Entropy of multiple bonds with restricted valence on the square lattice

Each edge of the infinite square lattice has a bond order from 0 to 2, and the four orders at a vertex must sum to 3, 5 or 7. All such assignments have weight 1. Bound κ = lim Z^(1/N), where Z sums these weights on a rectangle of N vertices, with the outgoing edges free. The entropy per vertex is ln κ.

Bounds are rounded outwards (lower ones down, upper ones up), and the gaps between them come from the printed numbers.

Let λₙ and μₙ be the growth factors of Z per row on an open strip and on a cylinder, with rows of n vertices. Building Z column by column instead uses a matrix S that is symmetric, because the weights are mirror symmetric. Rayleigh's principle for S, with half of a strip as trial vector, gives κ^(n−m) ≥ λₙ/λₘ for even m < n, and tr Sⁿ gives κⁿ ≤ μₙ for even n (Calkin–Wilf).

Each growth factor is the top eigenvalue of a transfer matrix T, in which a row stands for the n edges that lead to the next. Rows equivalent under spatial symmetry form one class. Entry (i, j) sums the weights of all rows of class j that can follow one of class i. Rows that are forbidden, or that nothing can follow, are left out.

With no vertices a row is one free edge, so λ₀ = 3.
Strip of 1, on 0, 1, 2: T = [2 4 4; 4 4 5; 4 5 4] has the characteristic factor x² − 11x − 14, so λ₁ = (11 + √177)/2 ≈ 12.152.
Strip of 2, on 00, 01, 02, 11, 12, 22: T = [2 6 6 6 10 6; 3 9 8 5 13 6; 3 8 9 7 11 6; 6 10 14 6 12 9; 5 13 11 6 15 6; 6 12 12 9 12 6] maps (34, 41, 41, 52, 51, 52) to (1694, 2034, 2036, 2580, 2543, 2580), so 2034/41 ≤ λ₂ ≤ 2543/51. Numerically, λ₂ ≈ 49.705.
Cylinder of 2, joined both ways round, on 00, 01, 02, 11, 12, 22: T = [2 0 4 4 0 4; 0 6 0 0 8 0; 2 0 6 4 0 4; 4 0 8 4 0 5; 0 8 0 0 9 0; 4 0 8 5 0 4] has the characteristic factor x³ − 17x² − 20x + 28, so μ₂ ≈ 18.023.
Strip of 3, on 000, 001, 002, 010, 011, 012, 020, 021, 022, 101, 102, 111, 112, 121, 122, 202, 212, 222: T = [2 6 6 2 8 8 2 8 8 4 10 9 14 6 16 4 7 8; 3 7 8 4 13 12 4 10 13 5 8 7 18 8 15 5 8 10; 3 8 7 4 12 11 4 13 12 4 10 11 15 7 18 4 7 8; 2 8 8 2 8 8 2 8 8 9 14 6 16 10 16 7 8 8; 4 13 12 4 10 13 4 14 13 7 18 8 15 8 21 8 10 10; 4 12 11 4 13 12 4 13 12 11 15 7 18 13 18 7 8 8; 2 8 8 2 8 8 2 8 8 6 16 10 16 6 16 8 8 8; 4 10 13 4 14 13 4 10 13 8 15 8 21 8 15 10 10 10; 4 13 12 4 13 12 4 13 12 7 18 13 18 7 18 8 8 8; 4 10 8 9 14 22 6 16 14 4 10 7 16 8 20 4 13 8; 5 8 10 7 18 15 8 15 18 5 8 8 20 10 16 5 8 10; 9 14 22 6 16 14 10 16 26 7 16 8 20 8 20 13 8 17; 7 18 15 8 15 18 8 21 18 8 20 10 16 10 25 8 10 10; 6 16 14 10 16 26 6 16 14 8 20 8 20 8 20 8 17 8; 8 15 18 8 21 18 8 15 18 10 16 10 25 10 16 10 10 10; 4 10 8 7 16 14 8 20 16 4 10 13 16 8 20 4 7 8; 7 16 14 8 20 16 8 20 16 13 16 8 20 17 20 7 8 8; 8 20 16 8 20 16 8 20 16 8 20 17 20 8 20 8 8 8] maps (22, 27, 27, 25, 32, 32, 25, 32, 32, 32, 32, 41, 40, 40, 40, 32, 40, 41) to (4485, 5440, 5442, 5134, 6517, 6460, 5138, 6463, 6520, 6532, 6557, 8291, 8161, 8054, 8183, 6538, 8076, 8269), so 8054/40 ≤ λ₃ ≤ 5138/25. Numerically, λ₃ ≈ 203.16.
Cylinder of 3, on 000, 001, 002, 011, 012, 022, 111, 112, 122, 222: T = [0 6 0 0 18 0 5 0 15 0; 2 0 8 11 0 11 0 16 0 6; 0 8 0 0 22 0 6 0 16 0; 0 11 0 0 28 0 5 0 19 0; 3 0 11 14 0 14 0 18 0 6; 0 11 0 0 28 0 7 0 17 0; 5 0 18 15 0 21 0 18 0 9; 0 16 0 0 36 0 6 0 21 0; 5 0 16 19 0 17 0 21 0 6; 0 18 0 0 36 0 9 0 18 0] maps (29, 34, 34, 40, 41, 40, 52, 50, 51, 51) to (1967, 2316, 2302, 2751, 2787, 2753, 3556, 3403, 3485, 3474), so 2302/34 ≤ μ₃ ≤ 2753/40. Numerically, μ₃ ≈ 68.232.

Each eigenvalue lies between a Rayleigh quotient and the largest ratio (Tv)ᵢ/vᵢ of a positive vector (Collatz–Wielandt), and what follows uses those enclosures unrounded, or the exact values. The table skips some odd n, takes the best m, and gives the least gap so far in ln κ over the entropy, Δ ≈ 1.41 per vertex.
n | m | κ ≥ | κ ≤ | gap/Δ | time
1 | 0 | 4.0506 | – | – | <0.01 s
2 | 0 | 4.0704 | 4.2455 | 3.0% | <0.01 s
3 | 2 | 4.0872 | – | 2.7% | <0.01 s
4 | 2 | 4.0873 | 4.0928 | 0.095% | <0.01 s
5 | 4 | 4.0874 | – | 0.094% | <0.01 s
6 | 4 | 4.08744 | 4.08771 | 0.0047% | 0.01 s
8 | 6 | 4.087444 | 4.087459 | 0.00026% | 0.1 s
10 | 8 | 4.08744432 | 4.08744517 | 1.5×10⁻⁵% | 1 s
12 | 10 | 4.087444327 | 4.087444380 | 9.2×10⁻⁷% | 19 s

Parity matters here: λ₂/λ₁ = 4.0903 exceeds κ and μ₃^(1/3) = 4.0863 is below κ.

Altogether 1.407919915 ≤ ln κ ≤ 1.407919929. With activities exp(∓0.0005/2) for state 2, μ₁₂ gives κ ≤ 4.086678086 and κ ≤ 4.088210899. By convexity, with κ ≥ 4.087444327, its share ρ of the edges obeys 0.374959 ≤ ρ ≤ 0.375052.